Random isotopes in a harmonic plane of coupled ladders: the zero-point energy

Atoms of mass 1 on the infinite plane of coupled ladders (a square lattice whose horizontal bonds are, column by column, rungs and links) have one displacement x each. A site has 2 leg bonds, 1 rung bond and 1 link bond. A bond costs ½K(x_i − x_j)², with K = 2 (leg), 4 (rung) and 1 (link), and each site has a tether 4x². Independently, with probability 3/4, each atom has its mass multiplied by 4.
Bound the quantum ground-state energy per atom, e, with ħ = 1.

Bounds and ranges, including those in percent, are rounded outwards (lower ends down, upper ends up). Gaps and other percentages come from the printed bounds.

Let ξ = 1 or 1/4 be the factor on an atom's inverse mass, so that ξ_k = ⟨ξᵏ⟩ = 7/16, 19/64, 67/256, 259/1024. With D the force-constant matrix in mass-weighted coordinates, e = ½ tr √D per atom. This is 2.037927 to 2.037928 if every ξ = 1, and 1.018963 to 1.018964 if every ξ = 1/4. It is jointly concave in the ξ's and, as a trace norm, jointly convex in their square roots. By Jensen's inequality, the uniform crystal with ξ = 7/16 gives e ≤ 1.3480, and that with ξ = 25/64 = ⟨√ξ⟩² gives e ≥ 1.2737. The latter is also the energy of two pure domains, up to rounding.

At most μ₀ = 1 mode per atom can have ω > 0. The moments μ_k = tr Dᵏ per atom are sums over closed walks on the atoms. Staying has the weight 17/m, and stepping along a bond −K/m. Using one atom j times brings a factor ξ_j:
μ₁ = 17ξ₁ = 119/16
μ₂ = 289ξ₂ + 25ξ₁² = 23189/256
μ₃ = 4913ξ₃ + 1275ξ₁ξ₂ = 1486259/1024
μ₄ = 83521ξ₄ + 28900ξ₁ξ₃ + 14739ξ₂² + 672ξ₁²ξ₂ + 272ξ₁⁴ = 26399965/1024

Now 2e sums ω over the modes, and μ_k sums ω²ᵏ. By Hölder's inequality, e ≤ ½√(μ₀μ₁) ≤ 1.3636 and e ≥ ½√(μ₁³/μ₂) ≥ 1.0655. Polynomials that are nonnegative for ω ≥ 0 and have no odd power beyond ω, summed over the modes, do better:
(ω − 2)²(ω − 4)²(ω² + 12ω + 44) = ω⁶ − 48ω⁴ + 1200ω² − 3456ω + 2816 ≥ 0, so 6912e ≤ 2816μ₀ + 1200μ₁ − 48μ₂ + μ₃, or e ≤ 1.2796.
ω(ω − 2)²(ω − 4)²(11ω³ + 132ω² + 556ω + 864) = 11ω⁸ − 456ω⁶ + 6576ω⁴ − 47360ω² + 55296ω ≥ 0, so 110592e ≥ 47360μ₁ − 6576μ₂ + 456μ₃ − 11μ₄, or e ≥ 1.2191.

Such polynomials with n double roots need the moments up to μ_2n, and the best roots are Gauss nodes. The moments are exact, from an expansion in the fluctuations of ξ with the listed number of terms.
n | μ_2n/μ_(2n−1) | terms | e ≥ | e ≤ | gap/upper bound | seconds from n − 1 to n
2 | 17.8 | 508 | 1.2502 | 1.2785 | 2.2% | 0.003
3 | 18.9 | 2818 | 1.2680 | 1.2755 | 0.59% | 0.008
4 | 19.5 | 14380 | 1.27262 | 1.27460 | 0.16% | 0.03
5 | 20.0 | 69600 | 1.27413 | 1.27449 | 0.028% | 0.1
6 | 20.4 | 330514 | 1.274347 | 1.274469 | 0.0096% | 0.8
7 | 20.8 | 1536372 | 1.274434 | 1.274463 | 0.0023% | 5
In all, 1.274434 ≤ e ≤ 1.274463.

The random mixture lies 0.057% to 0.060% above two pure domains, so zero-point motion strictly favours demixing. At other probabilities, with n = 6:
probability | μ₁ | μ₂ | e ≥ | e ≤ | excess over domains
0.1 | 15.725 | 283.30 | 1.936378 | 1.936401 | 0.017% to 0.020%
0.25 | 13.8125 | 237.77 | 1.783883 | 1.783955 | 0.039% to 0.044%
0.5 | 10.625 | 163.30 | 1.529382 | 1.529465 | 0.061% to 0.067%
0.9 | 5.525 | 47.796875 | 1.121141 | 1.121226 | 0.025% to 0.033%